Extinction rate of a population with double branching

Each site of an infinite chain is empty (0) or holds a particle (1). Strings of adjacent sites change as follows:
1 → 0 at rate 1
010 → 111 at rate 1.5
Bound the gap α above the empty state: the supremum of the rates at which the mean particle number decays exponentially from every finite start.

Bounds are rounded outwards (lower ones down, upper ones up). The percentage width comes from the printed bounds.

Let [w] count the occurrences of a pattern w, with * for any site, and let a prime denote the expected rate of change. Empty sites can be eliminated, as in [10] = [1] − [11]. Then
[1]′ = 2[1] − 6[11] + 3[111]
[11]′ = 3[1] − 8[11] + 3[1*1] − 1.5[1*11] − 1.5[11*1] + 3[1111]
[111]′ = 1.5[1] − 3[11] + 3[1*1] − 4.5[111] − 3[11*11] + 3[11111]

Lower bounds. These equations need not close. It is enough to find a combination F, at least a multiple of the particle number, with F′ ≤ −γF in every finite configuration; then α ≥ γ.
- F = [1] has F′ = 2[1] − 6[11] + 3[111]. On the configurations 1, 11, 101, 111, 1001, 1011, 1101, 1111, −F′/F is −2.00, 1.00, −2.00, 1.00, −2.00, 0, 0, 1.00. In general −F′ + 2F = 3[11] + 3[011] ≥ 0, which does not show decay.
- F = 30[1] − 17[11] = 13[1] + 17[01] has F′ = 9[1] − 44[11] − 51[1*1] + 90[111] + 25.5[1*11] + 25.5[11*1] − 51[1111]. On the configurations 1, 11, 101, 111, 1001, 1011, 1101, 1111, −F′/F is −0.30, 0.60, 0.55, 0.39, −0.30, 0.58, 0.58, 0.26. In general −F′ + 0.31F = 0.03[1] + 0.27[01] + 13.5[011] + 25.5[101] + 25.5[0011] + 25.5[0101] ≥ 0, which does not show decay.
- F = 50[1] − 44[11] + 14[111] = 20[1] + 16[01] + 14[010] has F′ = −11[1] + 10[11] − 90[1*1] + 87[111] + 66[1*11] + 66[11*1] − 132[1111] − 42[11*11] + 42[11111]. On the configurations 1, 11, 101, 111, 1001, 1011, 1101, 1111, −F′/F is 0.22, 0.21, 1.12, 0.21, 0.22, 0.44, 0.44, 0.21. In general −F′ − 0.2F = 0.8[01] + 0.2[010] + 24[0101] + 24[1010] + 42[01010] ≥ 0, so α ≥ 0.2.

Upper bounds. Ending the process once its particles span more than 3 sites only speeds the decay. The shapes 1, 11, 101, 111 then have the generator G = [[−2.5,0,0,1.5], [2,−2,0,0], [2,0,−5,0], [0,2,1,−3]]. The vector f = (29, 40, 13, 38) has −Gf = (15.5, 22, 7, 21) ≤ 0.553f, so α ≤ 0.553. Widths 2, 4, 6, 9, 12 with f optimized give 2.00, 0.389, 0.328, 0.3099, 0.30757 (the last in 4 s).

An F with F′ ≥ −γF likewise gives α ≤ γ. Linear programs over the patterns up to each length, verified in integers, give:
length | α ≥ | α ≤ | seconds
1 | fails (≈ −2.0) | 1.00 | 0.2
2 | fails (≈ −0.30) | 0.709 | 0.2
3 | 0.215 | 0.500 | 0.2
4 | 0.284 | 0.405 | 0.3
5 | 0.3024 | 0.350 | 0.4
6 | 0.3061 | 0.327 | 0.7
8 | 0.30714 | 0.3117 | 11

So 0.30714 ≤ α ≤ 0.30757, a width of 0.14% of the upper bound. Of the lengths tried, 3 is the first to prove exponential extinction.